Lattice gas on the kagome bilayer, with V₁, V₁′, V₂, V₃ and V₄′

The infinite kagome bilayer consists of the integer points (x, y, z) with z = 0 or 1, and x and y not both even, with metric R² = x² + xy + y² + z². Each site has an occupation n = 0 or 1, and H = Σ V nᵢnⱼ, counting each pair once, with couplings labelled by symmetry class.

class | R² | example | pairs per site
1 | 1 | (1,0,0) to (0,1,0), Δz = 0 | 2
1′ | 1 | (1,0,0) to (1,0,1), Δz = ±1 | 1/2
2 | 2 | (0,1,0) to (1,0,1) | 2
3 | 3 | (−1,0,0) to (0,1,0) | 2
4′ | 4 | (0,1,0) to (2,1,0), a site at its midpoint | 2

Bound the least energy per site E₀ at each density θ from 0 to 1/2, for (V₁, V₁′, V₂, V₃, V₄′) = (6, 6, 2, 1, −2), (10, 7, 3, −5, 2) and (3, 1, 1, 1, −1).

With spatial averages θ = ⟨n⟩ and P = ⟨nᵢnⱼ⟩, the energy per site is E = 2V₁P₁ + (1/2)V₁′P₁′ + 2V₂P₂ + 2V₃P₃ + 2V₄′P₄′. An inequality that holds in every state of a small cluster can be averaged over all the cluster's symmetry images. That makes it a linear constraint on these moments in any configuration, periodic or not. Below, a, b, c, … are the values on a cluster's sites, in order, and brackets give the classes of their pairs. Coexisting domains of two structures attain the chord between their points (θ, E). Kanamori's method proves a chord to be E₀ by writing E minus the chord as a sum of nonnegative terms.

For (6, 6, 2, 1, −2), E = 12P₁ + 3P₁′ + 4P₂ + 2P₃ − 4P₄′. A search of periodic cells suggests these structures, with moments (θ, P₁, P₁′, P₂, P₃, P₄′):
I: the empty lattice; (0, 0, 0, 0, 0, 0); E = 0
II: particles only where 2x + z ≡ 1 mod 4 (6-site cell); (1/6, 0, 0, 0, 0, 1/6); E = −2/3
III: particles only at (1,0,0), (1,1,1), with periods (2,0,0), (0,2,0) (6-site cell); (1/3, 0, 0, 1/6, 0, 1/3); E = −2/3
IV: particles only where x + z ≡ 1 mod 2 (6-site cell); (1/2, 1/6, 0, 1/3, 1/6, 1/2); E = 5/3

On the pair a (0,1,0), b (2,1,0) [in class 4′], L₁ = ⟨b(1−a)⟩ = θ − P₄′ ≥ 0.
Chord I–II is exact, as E + 4θ = 4L₁ + 12P₁ + 3P₁′ + 4P₂ + 2P₃ ≥ 0.
On the 6-site cluster a (1,0,0), b (0,1,0), c (1,1,0), d (1,0,1), e (0,1,1), f (1,1,1) [ab, ac, bc, de, df, ef in class 1; ad, be, cf in 1′; ae, af, bd, bf, cd, ce in 2], the integer N = a+b+c+d+e+f has ⟨N⟩ = 6θ and ⟨N²⟩ = 6θ + 12P₁ + 6P₁′ + 12P₂, so (N−1)(N−2) ≥ 0 gives L₂ = 1 − 6θ + 6P₁ + 3P₁′ + 6P₂ ≥ 0.
Chord II–III is exact, as E + 2/3 = 4L₁ + (2/3)L₂ + 8P₁ + P₁′ + 2P₃ ≥ 0.
On (1,−1,0), (−1,0,0), (0,1,0) [all pairs in class 3], (a+b+c−1)(a+b+c−2) ≥ 0 gives L₃ = 1 − 3θ + 3P₃ ≥ 0.
On (1,0,0), (0,1,0), (1,1,0) [all pairs in class 1], (a+b+c−1)(a+b+c−2) ≥ 0 gives L₄ = 1 − 3θ + 3P₁ ≥ 0.
On the sites of L₂, N = a+b+c+d+e+f has ⟨N⟩ = 6θ and ⟨N²⟩ = 6θ + 12P₁ + 6P₁′ + 12P₂, so (N−2)(N−3) ≥ 0 gives L₅ = 1 − 4θ + 2P₁ + P₁′ + 2P₂ ≥ 0.
Chord III–IV is exact, as E − (14θ − 16/3) = 4L₁ + (2/3)L₃ + (8/3)L₄ + 2L₅ + P₁′ ≥ 0.

So at chemical potential μ the ground state has θ = 1/6 for −4 < μ < 0 and θ = 1/3 for 0 < μ < 14. A linear program at fixed θ also bounds E₀, starting from the range that the one-site moment leaves each term alone (Fréchet's inequalities). The table gives its bound at the θ of II, III and IV as larger clusters are admitted, and the worst gap there, relative to the 31/12 by which IV beats a random arrangement with the same θ, which has E = 17/4.

θ | 1/6 | 1/3 | 1/2 | gap
each term alone (Fréchet) | −2/3 | −4/3 | −2 | 142%
plus L on ≤ 3 sites | −2/3 | −4/3 | 1/3 | 52%
plus L on ≤ 6 sites | −2/3 | −2/3 | 5/3 | 0

For (10, 7, 3, −5, 2), E = 20P₁ + (7/2)P₁′ + 6P₂ − 10P₃ + 4P₄′. The candidates are:
I: θ = 0, E = 0
V: particles only where 2x − 2y + z ≡ 0 mod 6 (18-site cell); (1/6, 0, 0, 0, 1/6, 0); E = −5/3
VI: particles only where x − y − z ≡ 0 mod 3 (18-site cell); (1/3, 0, 0, 1/6, 1/3, 0); E = −7/3
VII: particles only where 2x − 2y + z ≡ 0, 2, 5 mod 6 (18-site cell); (1/2, 1/6, 0, 1/3, 1/2, 1/6); E = 1

On (−1,0,0), (0,1,0) [in class 3], L₆ = ⟨a(1−b)⟩ = θ − P₃ ≥ 0.
Chord I–V is exact, as E + 10θ = 10L₆ + 20P₁ + (7/2)P₁′ + 6P₂ + 4P₄′ ≥ 0.
Chord V–VI is exact, as E − (−4θ − 1) = L₂ + 10L₆ + 14P₁ + (1/2)P₁′ + 4P₄′ ≥ 0.
On (0,1,0), (1,1,0), (2,1,0) [ab, bc in 1; ac in 4′], (a+b+c−1)(a+b+c−2) ≥ 0 gives L₇ = 1 − 3θ + 2P₁ + P₄′ ≥ 0.
Chord VI–VII is exact, as E − (20θ − 9) = 2L₄ + 3L₅ + 10L₆ + 4L₇ + (1/2)P₁′ ≥ 0.
So θ = 1/6 for −10 < μ < −4 and θ = 1/3 for −4 < μ < 20.

For (3, 1, 1, 1, −1), E = 6P₁ + (1/2)P₁′ + 2P₂ + 2P₃ − 2P₄′. The candidates are:
I: θ = 0, E = 0
II: θ = 1/6, E = −1/3
VIII: particles only where y ≡ 0 mod 2 (6-site cell); (1/3, 0, 1/3, 0, 0, 1/3); E = −1/2
IX: particles only at (1,0,0), (0,1,0), (1,0,1), with periods (2,0,0), (0,2,0) (6-site cell); (1/2, 1/6, 1/3, 1/6, 1/6, 1/2); E = 5/6

Chord I–II is exact, as E + 2θ = 2L₁ + 6P₁ + (1/2)P₁′ + 2P₂ + 2P₃ ≥ 0.
Chord II–VIII is exact, as E − (−θ − 1/6) = 2L₁ + (1/6)L₂ + 5P₁ + P₂ + 2P₃ ≥ 0.
On (1,0,0), (−1,1,0), (0,1,1) [ac, bc in 2; ab in 3], (a+b+c−1)(a+b+c−2) ≥ 0 gives L₈ = 1 − 3θ + 2P₂ + P₃ ≥ 0.
Chord VIII–IX is exact, as E − (8θ − 19/6) = 2L₁ + (1/2)L₃ + (5/3)L₄ + (1/2)L₅ + (1/2)L₈ ≥ 0.
So θ = 1/6 for −2 < μ < −1 and θ = 1/3 for −1 < μ < 8.

The searches whose results were kept took 0.02 s, with candidate clusters and inequalities already listed.